52 electrons with spin and two valleys in a two-dimensional parabolic dot

N = 52 electrons with spin and two valleys have H = Σ½(pᵢ² + rᵢ²) + ΣV(rᵢⱼ) on ℝ², in oscillator units, with V = 2/r for each of 1326 pair distances r. E is the ground-state energy.

Bounds are rounded outwards (lower ones down, upper ones up). Gaps come from the printed numbers.

Filling shells gives 4 × 1 + 8 × 2 + 12 × 3 + 16 × 4 + 12 × 5 = 180 for V = 0, of which 179 is internal. Keeping fractions x of the internal kinetic energy and y of the trap leaves 179√(xy).

Tangent: convexity in r² gives 1/r ≥ 3/(2 × 4.85) − r²/(2 × 4.85³). Over 1326 pairs that uses 52 × 2/4.85³ = 0.91161 of the trap, so E ≥ 1 + 179√0.08839 + 3978/4.85, at least 874.42.

Pairs: give them 0.7 of the kinetic energy and 0.97 of the trap, as 1.4p²/52 + 0.97r²/104 + 2/r each. Its levels are certified to be at least 0.6588 if even and 0.6600 if odd, and the Young diagram [4¹³] allows the most even pairs, (1326 − 234)/2 = 546. So E ≥ 1 + 179√(0.3 × 0.03) + 546 × 0.6588 + 780 × 0.6600 ≥ 892.48. Giving them everything, as Hall and Post do, yields 892.28.

Onsager: centre a countercharge 52 on the centre of mass, ρ = 0, with surface density ∝ √(6.4² − ρ²). In the plane its potential is at least 39π(1 − ρ²/81.92)/6.4, and its self-energy is 811.2π/6.4. Spreading each electron on a sphere of radius 6.4/√156 costs at most √156/6.4. As field energy is positive, ΣV + 0.93477 × ½Σρᵢ² ≥ 2 × (597.295 − 101.481) up to rounding, so E ≥ 1 + 179√0.06523 + 991.628, at least 1038.34.

From above, average the C(20, 12) determinants of least quanta at internal frequency Ω. By relative quanta q, with 1/r in units of √(πΩ/2):
q | pairs | ⟨1/r⟩ | product
0 | 198897/1216 | 1 | 163.567
1 | 6355/19 | 1/2 | 167.237
2 | 30195/152 | 1/2 | 99.326
3 | 42145/152 | 3/8 | 103.976
4 | 76845/608 | 3/8 | 47.396
5 | 10575/76 | 5/16 | 43.483
6 | 903/19 | 5/16 | 14.852
7 | 5145/152 | 35/128 | 9.255
8 | 6237/1216 | 35/128 | 1.402
The sum is 650.494, so the energy is 1 + 89.5(Ω + 1/Ω) + 1630.547√Ω, and Ω = 0.22 gives E ≤ 1192.31.

Relative to the shift 1192.31 − 180, the gaps are 31% for the tangent, 30% for pairs and 15% for Onsager, so 1038.34 ≤ E ≤ 1192.31.

For other N:
N | free | tangent point | tangent bound | radius | Onsager | Ω | upper
26 | 64 | 3.9 | 273.12 | 5.15 | 303.17 | 0.25 | 370.29
51 | 175 | 4.8 | 846.37 | 6.35 | 1003.55 | 0.22 | 1154.09
53 | 185 | 4.9 | 902.57 | 6.45 | 1073.54 | 0.22 | 1231.02
104 | 504 | 6.05 | 2780.80 | 8 | 3468.49 | 0.2 | 3819.31